The one-dimensional exponential model of [Li–H–H]²⁺

Three electrons on a continuous line repel by w(r) = exp(−r/3), in atomic units. Fixed nuclei of charges 3, 1 and 1 at x = −2.5, 0 and 2.5 attract each with v(x) = −3 exp(−|x + 2.5|/3) − exp(−|x|/3) − exp(−|x − 2.5|/3). E is the lowest doublet. Nuclear repulsion is not included.

Bounds, including those on v, orbital energies and Onsager's cost, are rounded outwards (lower ones down, upper ones up). Gaps and the percentage recovered come from the printed numbers.

Cutting the line at ±10 with Neumann conditions can only lower E, and v ≥ −0.298 outside. With one, two or three electrons out there, their repulsion dropped and the rest bounded as below, the energy is at least −5.188 − 0.298 = −5.486, −2.954 − 2 × 0.298 = −3.550 or −3 × 0.298 = −0.894. So a lower bound for |x| < 10 holds on the whole line, up to −5.486.

At the nuclei, v(−2.5) = −3 − exp(−5/6) − exp(−5/3) = −3.623, v(0) = −3 exp(−5/6) − 1 − exp(−5/6) = −2.738 and v(2.5) = −3 exp(−5/3) − exp(−5/6) − 1 = −2.001. Inside the cuts, orbitals 1 to 4 have energies of at least −2.954, −2.348, −1.879, −1.539. Dropping w gives E ≥ −2 × 2.954 − 2.348 = −8.256.

Onsager: w is positive definite, so the three electrons with countercharges 1.5, 0.8 and 0.3 at −2.5, 0 and 2.5 have energy ≥ 0, self-terms included. In place of their repulsion, v becomes −1.5 exp(−|x + 2.5|/3) − 0.2 exp(−|x|/3) − 0.7 exp(−|x − 2.5|/3), at a cost of ½(3 + 1.5² + 0.8² + 0.3²)w(0) + 1.44w(2.5) + 0.45w(5) ≤ 3.701. The new levels inside the cuts give E ≥ −2 × 1.298 − 0.943 − 3.701 = −7.240, recovering 61% of w's effect (about 1.66).

A preliminary trial state gives E ≤ −6.59. Bazley's inequality w ≥ P[P(w + c)⁻¹P]⁻¹P − c holds for any projection P and shift c > 0. If P keeps the orbital products with energy under the cutoff −6.59 + 3c, all others stay at or above −6.59, and a finite matrix gives the bound. Projected singly, the pairs in the orbitals (1,1,2), even or odd under exchange, would trade means for harmonic means:
pair | number | ⟨w⟩ | 1/⟨1/(w + 0.2)⟩ − 0.2
(1,1) even | 1 | 0.746 | 0.713
(1,2) odd | 1.5 | 0.571 − 0.078 ≈ 0.493 | 0.459
(1,2) even | 0.5 | 0.571 + 0.078 ≈ 0.649 | 0.590
First order is about −8.256 + 0.746 + 1.5 × 0.493 + 0.5 × 0.649 ≈ −6.446. The cutoff −5.99 keeps 27 doublets and gives −6.601. The best trial state's main configurations in the first eight orbitals have these uncertified weights.
orbitals | energy | in that matrix's lowest state | in the best trial state
(1,1,2) | −2 × 2.954 − 2.348 = −8.256 | 0.7262 | 0.7231
(1,1,3) | −2 × 2.954 − 1.879 = −7.787 | 0.1795 | 0.1799
(1,1,4) | −2 × 2.954 − 1.539 = −7.447 | 0.0622 | 0.0633
(1,2,3) | −2.954 − 2.348 − 1.879 = −7.181 | 0.0240 | 0.0244
(1,2,4) | −2.954 − 2.348 − 1.539 = −6.841 | 0.0022 | 0.0025
(1,2,2) | −2.954 − 2 × 2.348 = −7.650 | 0.0021 | 0.0017
(1,3,4) | −2.954 − 1.879 − 1.539 = −6.372 | 0.0010 | 0.0012
all others | – | 0.0028 | 0.0039

Rayleigh–Ritz with walls at ±10 gives upper bounds, and gaps are relative to w's effect, 1.66.
c | cutoff | Neumann states | lower | upper | gap | time
0.2 | −5.99 | 27 | −6.6005 | −6.5928 | 0.46% | 50 ms
0.5 | −5.09 | 68 | −6.5969 | −6.5939 | 0.18% | 60 ms
1 | −3.59 | 229 | −6.59546 | −6.59447 | 0.060% | 0.14 s
2 | −0.59 | 1058 | −6.59494 | −6.59464 | 0.018% | 1.1 s
So −6.59494 ≤ E ≤ −6.59464. The trial state has ⟨Σw⟩ ≈ 1.48 and largest natural occupations 1.990, 0.999, 0.008, 0.002, with 1.83, 0.82 and 0.35 electrons nearest to x = −2.5, 0 and 2.5.

Moving the three nuclei gives:
spacings | nuclear repulsion | that plus E
1.5, 1.5 | 4w(1.5) + 3w(3) = 3.5298 | [−3.96374, −3.96316]
2, 2 | 4w(2) + 3w(4) = 2.8445 | [−4.17145, −4.17093]
2.5, 2.5 | 4w(2.5) + 3w(5) = 2.3050196 | [−4.28993, −4.28962]
3, 3 | 4w(3) + 3w(6) = 1.8775 | [−4.3608, −4.3597]
4, 4 | 4w(4) + 3w(8) = 1.2628 | [−4.4288, −4.4277]
The total falls at each step outwards.